From density inequalities to an energy bound: Tl²⁷⁺

Tl²⁷⁺ (xenon-like thallium) has 54 electrons and a fixed nucleus, with H = Σᵢ(−½∇ᵢ² − 81/rᵢ) + W (continuum, nonrelativistic, atomic units), where W sums 1/rᵢⱼ over 1431 pairs. A state with density ρ has kinetic energy T ≥ K∫ρ^(5/3) with K = 2.235 (Lieb–Thirring, with Frank, Hundertmark, Jex and Nam's constant), and ⟨W⟩ ≥ D(ρ) − C∫ρ^(4/3) with C = 1.68 (Lieb–Oxford), where D is the Hartree energy. Use them to bound Tl²⁷⁺'s lowest energy E.

Bounds are rounded outwards (lower ones down, upper ones up). Gaps and percentages come from the printed numbers.

The Hartree–Fock determinant [Kr] 4d¹⁰ 4f⁸ ⁷F gives E ≤ −18629. It has T = 18629 against K∫ρ^(5/3) = 13799, and a repulsion 321 below its Hartree energy against the allowance C∫ρ^(4/3) = 698 (ρ spherically averaged). So Lieb–Thirring gives away 4830, or 26% of T, and Lieb–Oxford 377.

Without W, Lieb–Thirring gives E ≥ −1.471 × 81² × 54^(1/3) ≥ −36480, where the exact shells give −81²(2/2 + 8/8 + 18/18 + 26/32) ≥ −25014. To keep W, use D(ρ) ≥ ∫Vρ − D(σ), which drops D(ρ − σ) ≥ 0. Here σ is a sum of Gaussians of charges q and radii a, with the potential V = Σq erf(r/a)/r. Then E ≥ 54μ − D(σ) + ∫min[Kρ^(5/3) − Cρ^(4/3) − (81/r − V + μ)ρ], minimized over ρ at each point. With (q, a) = (0.86, 0.006), (5.1, 0.029), (16.3, 0.09), (31.7, 0.25) and μ = −43, E ≥ −28599. That is still 3585 below the bare shells.

Instead, apply Lieb–Thirring only to a share ε of T, just to tame the concave term, and keep the rest exact. As f(ρ) = εKρ^(5/3) − Cρ^(4/3) ≥ −C²ρ/(4εK), that costs about εT + 54C²/(4εK) = 18629ε + 17.0/ε, which suggests ε ≈ 0.030. The full bound is best at ε = 0.03, which leaves 54 electrons in h = −0.485∇² − 81/r + V − C²/(0.12K), a shift of about 10.5. Then (q, a) = (1.3, 0.011), (5.3, 0.042), (16.2, 0.12), (31.3, 0.34) gives D(σ) ≤ 5756.67 (the unrounded sum of self-energies near 61.3, 267, 872, 1150 and cross terms near 179, 197, 135, 762, 546, 1587) and, per electron, the lower bounds 1s² −2926.93, 2s² −521.43, 2p⁶ −502.19, 3s² −152.99, 3p⁶ −144.13, 3d¹⁰ −127.86, 4s² −62.32, 4p⁶ −58.50, 4d¹⁰ −51.56, 4f⁸ −42.33, so E ≥ −13689.10 − 5756.67 ≥ −19446.

A better line under f is a tangent to its convex envelope g, taken at the local value of σ: f(ρ) ≥ g(σ) + g′(σ)(ρ − σ). For ε = 0.042, g = f above ρ = (C/(2εK))³ = 717, where the determinant has about 14 electrons. Now h = −0.479∇² − 81/r + V + g′(σ), with (q, a) = (0.19, 0.0057), (1.2, 0.013), (5.4, 0.044), (15.6, 0.12), (31.5, 0.33). The tables give its terms at a few radii (adding V's parts as rounded), and then its filled levels beside the unscreened ones.

r | σ | V | g′(σ)
0.01 | 75300 | 19 + 87 + 136 + 146 + 108 = 496 | 184
0.02 | 20200 | 9 + 58 + 130 + 145 + 108 = 450 | 55.0
0.05 | 4650 | 4 + 24 + 96 + 139 + 107 = 370 | 6.20
0.1 | 1020 | 2 + 12 + 54 + 119 + 105 = 292 | −6.70
0.2 | 210 | 0.9 + 6.0 + 27.0 + 76.6 + 95.9 = 206.4 | −7.52
0.5 | 15.9 | 0.4 + 2.4 + 10.8 + 31.2 + 61.0 = 105.8 | −7.52
1 | 0.0162 | 0.2 + 1.2 + 5.4 + 15.6 + 31.5 = 53.9 | −7.52

subshell | electrons | −81²/(1.916n²) | determinant's orbital energy | level ≥
1s | 2 | −3424 | −2883 | −2835.11
2s | 2 | −856 | −516 | −511.11
2p | 6 | −856 | −497 | −494.47
3s | 2 | −380 | −148 | −149.14
3p | 6 | −380 | −139 | −141.16
3d | 10 | −380 | −123 | −126.27
4s | 2 | −214 | −55.4 | −59.39
4p | 6 | −214 | −51.4 | −55.80
4d | 10 | −214 | −44.0 | −49.12
4f | 8 | −214 | −34.8 | −39.88

With D(σ) ≤ 5775.08 (the unrounded sum of self-energies near 2.53, 44.2, 264, 809, 1200 and cross terms near 18.1, 26.1, 27.8, 20.5, 159, 175, 129, 744, 577, 1579) and ∫[σg′(σ) − g(σ)] ≤ 202.21, E ≥ −13331.02 − 5775.08 − 202.21 ≥ −19309. Other shares, with σ refitted, give:

ε | constant shift: E ≥ | tangent: E ≥ | gain
0.01 | −20201 | −20199 | 2
0.02 | −19537 | −19500 | 37
0.08 | −20117 | −19431 | 686
0.2 | −22974 | −20068 | 2906

Evaluating each step in the determinant splits the gap (uncertified):

step | constant, ε = 0.03 | tangent, ε = 0.042
Lieb–Oxford | 377 | 377
Lieb–Thirring on εT | 145 | 203
replacing f by a line | 284 | 92
D(ρ − σ) | 1 | 1
the rest (orbital relaxation, mesh and rounding) | 10 | 7

The pointwise, constant and tangent bounds miss the determinant by 54%, 4.4% and 3.7% of its energy. In the last, Lieb–Oxford causes 55% of the gap. The bound −19309 closes 89% of the bare shells' gap. Onsager's smearing, which needs no share of T, gives the best bound, E ≥ −18933. The pointwise, constant and tangent bounds took 0.5, 1 and 6 seconds, but the constant one started from the σ of Onsager's bound, which took 4.